A four-state model of the dipole moment μ_z of H₃NO, bounded by hand

H₃NO has N–O in that order along the threefold axis z, and one H in the yz plane. It has N–H = 1.05 Å, N–O = 1.32 Å and ∠HNO = 116°. Take the Coulomb Hamiltonian Ĥ of 10 electrons (8 more are frozen) in 8 orbitals: 1e⁴ 5a₁² 2e⁴ of Hartree–Fock (RHF) in cc-pVDZ, and the lowest 3 of the 4 virtual combinations closest to the STO-3G space. A is the dipole moment μ_z, Σqz over all charges q, about the centre of nuclear charge (in D).

Keep only the RHF determinant Φ and the normalized parts 1e² → 3e² of ĤΦ, 2e → 3e of AΦ and 1e 2e → 3e² of ĤΦ. In that order, rounding defines a finite model. With rows separated by semicolons, the energy above Φ's, in 0.01 Eh, is
H = [0, 22, 0, 7; 22, 186, 1, −4; 0, 1, 63, −10; 7, −4, −10, 154],
and A = −5.518 + 0.1B, with
B = [0, 0, 32, 0; 0, 17, 0, −30; 32, 0, 65, 10; 0, −30, 10, 73].
Enclose ⟨B⟩ in the lowest eigenvector ψ of H, whose eigenvalue is E₀. Bounds are rounded outwards.

The bounds on s² and 2sΔ, and the second proof's energy U, are rounded up before they are used. Widths and the percentage come from the printed numbers.

Without its first row and column, H has Gershgorin discs that start at 186 − 1 − 4 = 181, 63 − 1 − 10 = 52 and 154 − 4 − 10 = 140. By interlacing, its second eigenvalue is at least β = 52. The discs of B give −32 ≤ B ≤ 113. A trial vector with mean energy U and variance σ² is within an angle of ψ whose sine s obeys s² ≤ σ²/(σ² + (β − U)²). If B has mean b and variance Δ² in it, splitting ψ along and across it gives b − 2sΔ − s²(b + 32) ≤ ⟨B⟩ ≤ b + 2sΔ + s²(113 − b).

Φ itself has U = b = 0, σ² = 22² + 7² = 533 and Δ² = 32² = 1024. So s² ≤ 533/(533 + 52²) ≈ 0.165, 2sΔ ≤ 26.0, and ⟨B⟩ lies in [−32, 45].

First-order perturbation theory gives (1, −22/186, 0/63, −7/154), and 20 times that rounds to v = (20, −2, 0, −1). Then v·v = 405, Hv = (−51, 72, 8, −6) and Bv = (0, −4, 630, −13), so U = −1158/405 ≈ −2.8593, σ² = 7885/405 − U² ≈ 11.294, b = 21/405 ≈ 0.052 and Δ² = 397085/405 − b² ≈ 980.5. So s² ≤ 11.294/(11.294 + 54.859²) ≈ 0.00374, 2sΔ ≤ 3.83, and ⟨B⟩ lies in [−3.9, 4.4].

Correcting each entry but the first by its residual over H_ii − U gives (20, −2 − 66.3/188.9, −8/65.9, −1 + 8.9/156.9), and 5 times that rounds to v = (100, −12, −1, −5). Then v·v = 10170, Hv = (−299, −13, −25, −12) and Bv = (−32, −54, 3085, −15), so U = −29659/10170 ≈ −2.916323, σ² = 90339/10170 − U² ≈ 0.37795, b = −5562/10170 ≈ −0.547 and Δ² = 9521390/10170 − b² ≈ 935.9. So s² ≤ 0.37795/(0.37795 + 54.916²) ≈ 0.000126, 2sΔ ≤ 0.687, and ⟨B⟩ lies in [−1.3, 0.2].

A second proof needs no gap. If H + λB − L is positive, its mean in ψ gives λ⟨B⟩ ≥ L − E₀ ≥ L − U, with U = −2.9163 from the last v. Each L is just under the lowest eigenvalue of H + λB, found numerically, at the best of 12 round λ of each sign. For λ = 0.02 and L = −2.9306 that matrix is [2.9306, 22, 0.64, 7; 22, 189.2706, 1, −4.6; 0.64, 1, 67.2306, −9.8; 7, −4.6, −9.8, 158.3906]. Eliminating from the last row up, exactly but shown rounded, leaves [2.62124, 22.20329, 1.07311; 22.20329, 189.13701, 0.71539; 1.07311, 0.71539, 66.62425], then [2.60395, 22.19177; 22.19177, 189.12932], and finally 2.60395 − 22.19177²/189.12932 ≈ 5×10⁻⁵. All pivots are positive, so ⟨B⟩ ≥ (−2.9306 + 2.9163)/0.02 = −0.715.

For λ = −0.01 and L = −2.9181 that matrix is [2.9181, 22, −0.32, 7; 22, 188.7481, 1, −3.7; −0.32, 1, 65.2681, −10.1; 7, −3.7, −10.1, 156.1881]. Eliminating from the last row up, exactly but shown rounded, leaves [2.60438, 22.16583, 0.13266; 22.16583, 188.66045, 0.76074; 0.13266, 0.76074, 64.61498], then [2.6041, 22.16426; 22.16426, 188.65149], and finally 2.6041 − 22.16426²/188.65149 ≈ 7×10⁻⁵. All pivots are positive, so ⟨B⟩ ≤ (−2.9181 + 2.9163)/(−0.01) = 0.18.

The second proof's interval is 1.7 times narrower than the first proof's best. Together they put ⟨B⟩ in [−0.715, 0.18], and this model's ⟨A⟩ in [−5.5895, −5.5] D. Diagonalization (uncertified) gives E₀ = −2.9193, a second eigenvalue of 61.9 against β = 52, and ⟨B⟩ = −0.275, of whose size the width is 325%. With all ¹A′ states of these orbitals, ⟨A⟩ would be −5.36; the bounds cover neither the truncation nor the rounding.